Is there a gap in a qubit chain with the moves 0001 ↔ 1000, 0110 ↔ 1010 ↔ 1100 and 1011 ↔ 1110?

Each site of an infinite chain has the states |0⟩, |1⟩, and H = Σhᵢ, where hᵢ acts on 4 consecutive sites as 2P₁ + 2P₂ + P₃ + P₄, with orthogonal projectors on
P₁: 3|0001⟩ − |1000⟩
P₂: 2|0110⟩ − |1010⟩ − |1100⟩
P₃: |1011⟩ − |1110⟩
P₄: the span of |0011⟩, |1101⟩
Bound Δ, the infimum of the positive spectrum over all finite defects and domain walls between zero-energy states.

All bounds are rounded outwards (lower ones down, upper ones up). The percentage width comes from the printed bounds, as does the percentage after “at least”, which is rounded down.

The moves conserve the count N(1). Up to period 3, the repeating patterns on which no term acts are 0, 1 and 001.

Upper bounds. H maps a finite defect in such patterns only to other shapes and positions of it, and any positive level among these is at least Δ (z is the Bloch phase per step, tried at ±1). A search of hundreds of defects for low levels gave these examples:
- …111 0 111… only hops, in steps of 2. On it 2H = 4 − z − z⁻¹. At z = 1 this is 1.
- …000 1 000… only hops, in steps of 3. On it 5H = 10 − 3z − 3z⁻¹. At z = 1 this is 4/5.
- …010010 100100… reaches more than 1000 shapes. Keeping 3, 10, 40, 200, 1000 of them, always adding the narrowest neighbour (widths up to 2, 5, 7, 10, 13), and minimizing ⟨H²⟩/⟨H⟩, which ignores zero modes, gives Δ ≤ 0.310, 0.217, 0.206, 0.204, 0.203, the last at z = −1.

On 5 sites, h₁+h₂ splits the strings on which it acts into connected classes. Those with the lowest nonzero levels are:
00011 00110 01010 01100 10001 10100 11000: [[42,0,0,0,−9,0,0], [0,35,−10,−10,0,0,0], [0,−10,5,5,0,0,0], [0,−10,5,25,0,−10,−10], [−9,0,0,0,30,0,−9], [0,0,0,−10,0,5,5], [0,0,0,−10,−9,5,8]]/15, characteristic polynomial x(x − 2)(225x⁵ − 1800x⁴ + 4724x³ − 4241x² + 591x − 3), eigenvalues 0, 0.00527, 0.163, 1.60, 2, …
01101 10101 11001: [[7,−2,−2], [−2,1,1], [−2,1,1]]/3, characteristic polynomial x(3x² − 9x + 2), eigenvalues 0, (9 − √57)/6, (9 + √57)/6
10110 11010 11100: [[11,−4,−7], [−4,8,2], [−7,2,5]]/6, characteristic polynomial (x − 1)(6x² − 18x + 1), eigenvalues (9 − 5√3)/6, 1, (9 + 5√3)/6

On 7 sites, h₁+h₂+h₃+h₄ has these lowest classes:
the 16 strings connected to 0000011: eigenvalues 0.00121, 0.00576, 0.126, 0.236, …
the 32 strings connected to 0000111: eigenvalues 0.0111, 0.0265, 0.0956, 0.112, …
the 30 strings connected to 0001111: eigenvalues 0.0605, 0.245, 0.251, 0.278, …
0010111 0011101: [[1,−1], [−1,5]]/2, characteristic polynomial x² − 3x + 1, eigenvalues (3 − √5)/2, (3 + √5)/2
0101111 0111011 0111110: [[1,−1,0], [−1,4,−1], [0,−1,1]]/2, characteristic polynomial (2x − 1)(2x² − 5x + 1), eigenvalues (5 − √17)/4, 1/2, (5 + √17)/4
1001011 1001110: [[1,−1], [−1,3]]/2, characteristic polynomial 2x² − 4x + 1, eigenvalues (2 − √2)/2, (2 + √2)/2
1011011 1011110 1101011 1101110 1110011 1110110 1111010 1111100: [[20,−3,−4,0,−7,0,0,0], [−3,6,0,0,0,−3,0,0], [−4,0,11,−3,2,0,0,0], [0,0,−3,12,0,0,−3,0], [−7,0,2,0,11,0,0,0], [0,−3,0,0,0,20,−4,−7], [0,0,0,−3,0,−4,11,2], [0,0,0,0,0,−7,2,5]]/6, eigenvalues 0.307, 0.757, 1.12, 1.34, …
1011111 1110111 1111101 (and 1 more with this spectrum): [[1,−1,0], [−1,4,−1], [0,−1,3]]/2, characteristic polynomial 4x³ − 16x² + 17x − 4, eigenvalues 0.329, 1.26, 2.41

Lower bounds. Let εₘ be the least nonzero level of m consecutive terms with open ends. Terms more than 3 apart commute, so their products are ≥ 0, and ‖h‖ ≤ 2. Squaring the block and adding its translates, as Knabe did, then gives Δ ≥ (mεₘ − 3² × 2)/(m − 3), which no length below makes positive. More flexibly, a semidefinite program makes Σᵢⱼhᵢhⱼ/(m − |i − j|) − γΣhᵢ/m + Y⊗1 − 1⊗Y ≥ 0 on the block, where Y acts on the excited states of m − 1 terms, within each class of strings that they connect. Over all translates Y cancels and only distant products are missing, so H² ≥ γH and Δ ≥ γ.
m | largest matrix | εₘ ≥ | in the class of | unknowns in Y | γ | seconds
4 | 32 | 0.00120 | 0000011 | 261 | fails (≈ −0.28) | 0.1
5 | 66 | 0.00122 | 00000011 | 1237 | 0.139 | 1
6 | 122 | 0.00122 | 000000011 | 5356 | 0.153 | 30
7 | 247 | 0.00123 | 0000000011 | – | not run | 0.09

What mattered at m = 5. Each version of that inequality is limited by a worst block state (uncertified), whose products at distance 0, 1, … add up to about the best γ, in units of its energy. With Y = 0 it has 27, 30, 16, 24, 3% of its energy on successive terms, whereas Y forces equal shares.
version | % of its energy in the leading parts of h | products by distance | γ
Y = 0 | P₂: 42, P₃: 27, P₁: 26, P₄: 5 | 1.679, −0.942, 0.276, −2.395, 0.038 | none
no products beyond distance 3 | P₂: 50, P₁: 25, P₄: 19, P₃: 6 | 1.751, −0.419, −1.246, −0.102 | none
full | P₂: 55, P₄: 27, P₁: 17, P₃: 1 | 1.721, −0.350, −1.257, −0.008, 0.033 | 0.139

So 0.153 ≤ Δ ≤ 0.203, a width of 25% of the upper bound. The level ε₇ ≤ 0.00124, with 3, 21, 66, 8, 1, 1, <1% of its energy on successive terms, lies at least 99% below Δ: the ends put it inside the bulk gap.